Three polarized electrons on a sphere around a monopole

Three polarized electrons move on a continuous sphere of radius R = 5 bohr, pierced evenly by seven flux quanta (all Landau levels, no Zeeman term). In units of R and ħ²/mR², and with kinetic momenta π, H = Σ½πᵢ² + ΣV over three pairs, with V = 5/r along the chord r. E is the lowest level with L = 7/2.

Bounds are rounded outwards (lower ones down, upper ones up). Gaps come from the printed numbers.

Shells l = 7/2, 9/2, 11/2, 13/2, … have energies 1.75, 6.25, 11.75, 18.25, … This symmetry first occurs in the configuration (7/2)³, and has 1, 3, 4, 3, 1, 7, 2, … multiplets at kinetic energies 5.25, 9.75, 14.25, 15.25, 18.75, 19.75, 21.75, … So r ≤ 2 gives E ≥ 5.25 + 3 × 2.5 = 12.75.

In Legendre polynomials 1/r = ΣPₖ and r = 4/3 − (4/5)P₁ − (4/21)P₂ − (4/45)P₃ − (4/77)P₄ − … By exchange symmetry and angular momentum J, that state and the first of some other symmetries have these numbers of pairs.
pair | J | ⟨1/r⟩ = ⟨P₀⟩ + ⟨P₁⟩ + … | ⟨r⟩ | L = 7/2 | L = 5/2 | L = 9/2 | L = 3/2
(7/2)², antisymmetric | 0 | 1 − 7/9 + 7/15 − 7/33 + 7/99 + … = 8/15 | 32/17 | 3/4 | 0 | 0 | 0
(7/2)², antisymmetric | 2 | 1 − 17/27 + 49/225 − 1/99 − 7/297 + … ≈ 0.56218 | 1.7974 | 5/12 | 11/6 | 13/42 | 9/14
(7/2)², antisymmetric | 4 | 1 − 23/81 − 7/45 + 101/1089 + 7/891 + … ≈ 0.65303 | 1.5817 | 3/4 | 2/11 | 150/77 | 33/14
(7/2)², antisymmetric | 6 | 1 + 7/27 − 7/45 − 119/1089 − 7/297 + … ≈ 0.96878 | 1.1666 | 13/12 | 65/66 | 49/66 | 0
For L = 7/2, first order is 5.25 + 5 × (0.4000 + 0.2342 + 0.4898 + 1.0495), so E ≤ 16.118. Bazley's V ≥ Π(ΠV⁻¹Π)⁻¹Π, with Π projecting on this configuration, puts 1/⟨r⟩ for ⟨1/r⟩, giving 5.25 + 5 × (0.3984 + 0.2318 + 0.4742 + 0.9286) ≈ 15.415, but the untouched levels start at 9.75, so only that much is proved.

Projecting V + c on all products under a kinetic cut leaves the others above cut − 3c. For example 1/(V + 12.1) ≈ 0.0609 − 0.0124P₁ − 0.00827P₂ − 0.00594P₃ − … Against Rayleigh–Ritz there, relative to the Coulomb shift 10.4:
cut | multiplets | c | lower | upper | gap | time
14.25 | 4 | 0 | 14.250 | 15.784 | 15% | 40 ms
19.75 | 12 | 1.3 | 15.660 | 15.697 | 0.36% | 50 ms
26.25 | 29 | 3.5 | 15.673 | 15.685 | 0.12% | 0.19 s
37.75 | 65 | 7.3 | 15.6770 | 15.6819 | 0.047% | 0.68 s
52.25 | 132 | 12.1 | 15.6786 | 15.6809 | 0.022% | 16 s (with set-up for all rows)
At the last cut c = 0 would give 15.6768. Altogether 15.6786 ≤ E ≤ 15.6809. In the trial state's main configurations, the projected (and trial) state has weight 0.939 (0.938) in (7/2)³, 0.053 (0.053) in (7/2)²(9/2), 0.006 (0.007) in (7/2)(9/2)² and 0.001 (0.001) in (7/2)²(11/2), and its pairs average P₁ ≈ −0.313 (−0.313), P₂ ≈ 0.011 (0.010) and P₃ ≈ −0.049 (−0.049).

The same method encloses those other symmetries' lowest levels.
symmetry | first in | first order | lowest level | against E
L = 5/2 | (7/2)³ | 5.25 + 5 × (1.0307 + 0.1187 + 0.9541) ≈ 15.768 | [15.3680, 15.3708] | 0.3078 to 0.3129 below
L = 9/2 | (7/2)³ | 5.25 + 5 × (0.1740 + 1.2721 + 0.7192) ≈ 16.077 | [15.6520, 15.6540] | 0.0246 to 0.0289 below
L = 3/2 | (7/2)³ | 5.25 + 5 × (0.3614 + 1.5393) ≈ 14.754 | [14.69174, 14.69201] | 0.98659 to 0.98916 below